Weighted clusters for the SU(3) Heisenberg model on a 2/5-depleted face-centred cubic lattice, J = (1, 1, 0.8, 0.5)

SU(3) spins, each with three colours, sit on an infinite face-centred cubic lattice with 2/5 of its sites removed. Its 3D cell has three sites (A1, A2, B), and A2(0,0,−1) is A2 shifted by (0,0,−1) cells. Each cell's nine bonds form four symmetry classes:
class 1, J₁ = 1: A1–A2(0,0,−1) (making dimers)
class 2, J₂ = 1: A1–B(0,1,0), A1–B(1,1,0), A2–B, A2–B(−1,0,0) (making one-dimensional strands)
class 3, J₃ = 0.8: A1–A2, A1–A2(1,0,0) (making chains)
class 4, J₄ = 0.5: A1–B, A2–B(0,1,0) (making three-site paths)
H = Σ J Pᵢⱼ counts each bond once. Pᵢⱼ swaps two sites' colours. Bound the ground-state energy per site, e.

Bounds are rounded outwards (lower ones down, upper ones up). Gaps and percentages come from the printed numbers.

Let p₁, p₂, p₃, p₄ be the means of ⟨P⟩ over each class. Then e = (1/3)p₁ + (4/3)p₂ + (8/15)p₃ + (1/3)p₄. The contents of Young diagrams with at most three rows show 4p₂ ≥ −2 on a four-arm star (B, A2, A1(0,−1,0), A2(1,0,0), A1(−1,−1,0)), p₁ + 2p₂ + p₄ ≥ −2 on a four-arm star (A1, B, A2(0,0,−1), B(0,1,0), B(1,1,0)), p₁ + 2p₂ + 2p₃ ≥ −2 on a five-arm star (A1, A2, A2(1,0,0), A2(0,0,−1), B(0,1,0), B(1,1,0)) and 4p₂ + 2p₄ ≥ −2 on a six-arm star (B, A1, A2, A1(0,−1,0), A2(1,0,0), A2(0,−1,0), A1(−1,−1,0)). Multiplying by 1/30, 1/15, 4/15 and 2/15 and summing gives e ≥ −1.0000.

Any state bounds e from above. These repeat a unit along the given cell vectors, perhaps with commuting or disjoint gates on top, so that interval arithmetic can evaluate them on the infinite lattice.
optimized unit | repeated by | e ≤
three unentangled spins | (1,0,0) (0,1,0) (0,0,1) | 10⁻⁶
one 9-site cluster | (1,1,−1) (1,0,1) (0,1,1) | −0.3584
one 9-site cluster joined by three 3-site gates | (1,1,−1) (1,0,1) (0,1,1) | −0.4771

For Anderson's cluster bound, spread one cell's total couplings, 1 for p₁, 4 for p₂, 1.6 for p₃ and 1 for p₄, over the matching terms in a cluster, to make an operator W. Averaged over its symmetry copies, ⟨W⟩ = 3e in the ground state, so e ≥ λ/3 for its lowest eigenvalue λ. The weights can be tuned, and other terms added with weights that cancel over equivalent places, since neither changes that average. These are five of 38 clusters tried with tuned weights, each the best trade-off of bound and simplicity in its size range, except IV, picked as a weaker contrast:
I, a triangle with three of its ten neighbours: A1, A2, B, A2(1,0,0), B(0,1,0), A1(0,0,1)
II, A1 with its six neighbours and one further site: A1, A2(0,0,−1), B, B(0,1,0), B(1,1,0), A2(1,1,0), A2, A2(1,0,0)
III, A1 with its six neighbours and two further sites: A1, A2(0,0,−1), B, B(0,1,0), B(1,1,0), A2(1,1,0), A2, A2(1,0,0), B(0,1,−1)
IV, B with its six neighbours and two further sites: B, A1, A2(0,−1,0), A2(0,0,−1), A1(0,−1,1), A2, A1(0,−1,0), A2(1,0,0), A1(−1,−1,0)
V, A1 with its six neighbours and four further sites: A1, A2(0,0,−1), B, B(0,1,0), B(1,1,0), A2(1,1,0), A2, A2(1,0,0), A2(0,−1,0), A1(1,0,0), A1(−1,0,0)

The table has certified lower bounds on e, with the number of free weights in brackets. The gap is from a row's best bound to the best trial state's energy, relative to 1.3215, that state's depth below the infinite-temperature energy 38/45.
cluster | sites | bonds by class | equal weights | tuned weights | added pair terms | added three-site terms | gap | seconds
I | 6 | 1+3+2+2 | −1.4590 | −1.2726 (4) | none free | −1.2696 (7) | 60% | 0.2
II | 8 | 1+6+2+3 | −1.0753 | −0.9097 (3) | none free | −0.8975 (6) | 32% | 0.5
III | 9 | 1+6+2+4 | −1.1145 | −0.9097 (4) | −0.9094 (5) | −0.8921 (10) | 31% | 1
IV | 9 | 2+4+4+2 | −1.1466 | none free | none free | none free | 51% | <0.1
V | 11 | 1+8+4+4 | −1.1886 | −0.9027 (6) | −0.8764 (9) | not run | 30% | 7
On V, tuned weights close 40% of the gap from −1.1886 and added pair terms 3.7%. The 8 sites of II beat the 9 of IV by 0.2491.

Number the sites of II from 1 to 8. Each row's terms share its weight evenly.
for | terms | equal weight | mean in a ground state of that W | tuned weight
p₁ | 1–2 | 1 | −0.924 | 1
p₂ | 1–4, 1–5 | 4/3 | 0.044 | 3.01
p₂ | 3–7, 3–8 | 4/3 | −0.571 | 0.19
p₂ | 4–6, 5–6 | 4/3 | −0.867 | 0.8
p₃ | 1–7, 1–8 | 1.6 | −0.350 | 1.6
p₄ | 1–3 | 1/3 | 0.292 | 0.87
p₄ | 4–7, 5–8 | 2/3 | 0.030 | 0.13
Equal weights let p₂ be −0.867 on 4–6 but 0.044 on the equivalent 1–4. Tuning gives these two terms the weights 0.40 and 1.5, and both means become −0.459 in a mixture of the tuned W's lowest states. For the Young diagrams [4,2,2], [3,3,2], [4,3,1], [5,2,1], [6,1,1], W's lowest levels are −2.7301, −2.7288, −2.7288, −2.5958, −2.0878, and no other sector goes below the least of them. With these rounded weights, interval Cholesky factorization proves W ≥ −2.7301, so e ≥ −0.9101. The table's −0.9097 comes from a separate certificate, with the weights tuned to seven decimals.

The best lower bound is the table's entry for V with added pair terms, whose certificate isn't printed. So −0.8764 ≤ e ≤ −0.4771, which is 0.4771 to 0.8764 below the unentangled state's 0. Diagonalizing 9 sites with periods (1,1,1) (1,0,−1) (0,1,−1) gives an uncertified −0.8854, which the lower bound rules out for the infinite lattice.
uncertified mean | optimum of cluster V | best trial state | difference × coefficient in e
p₁ | −0.4225 | −0.2983 | 0.0414
p₂ | −0.4443 | −0.2607 | 0.2448
p₃ | −0.2216 | −0.0881 | 0.0712
p₄ | −0.0748 | 0.0506 | 0.0418
The last column adds up to 0.3992, which differs from cluster V's gap of 0.3993 owing to rounding.

Retuning cluster II, without added terms, at other values of J₃ gives these bounds, beside its uncertified means:
J₃ | e ≥ | p₁ | p₂ | p₃ | p₄
0.2 | −0.9227 | −0.82 | −0.49 | 0.39 | −0.15
0.4 | −0.8904 | −0.78 | −0.47 | 0.10 | −0.08
0.6 | −0.8893 | −0.62 | −0.46 | −0.08 | −0.10
1 | −0.9473 | −0.25 | −0.46 | −0.33 | −0.11
1.2 | −0.9944 | −0.15 | −0.45 | −0.38 | −0.11
1.6 | −1.1039 | −0.06 | −0.44 | −0.45 | −0.07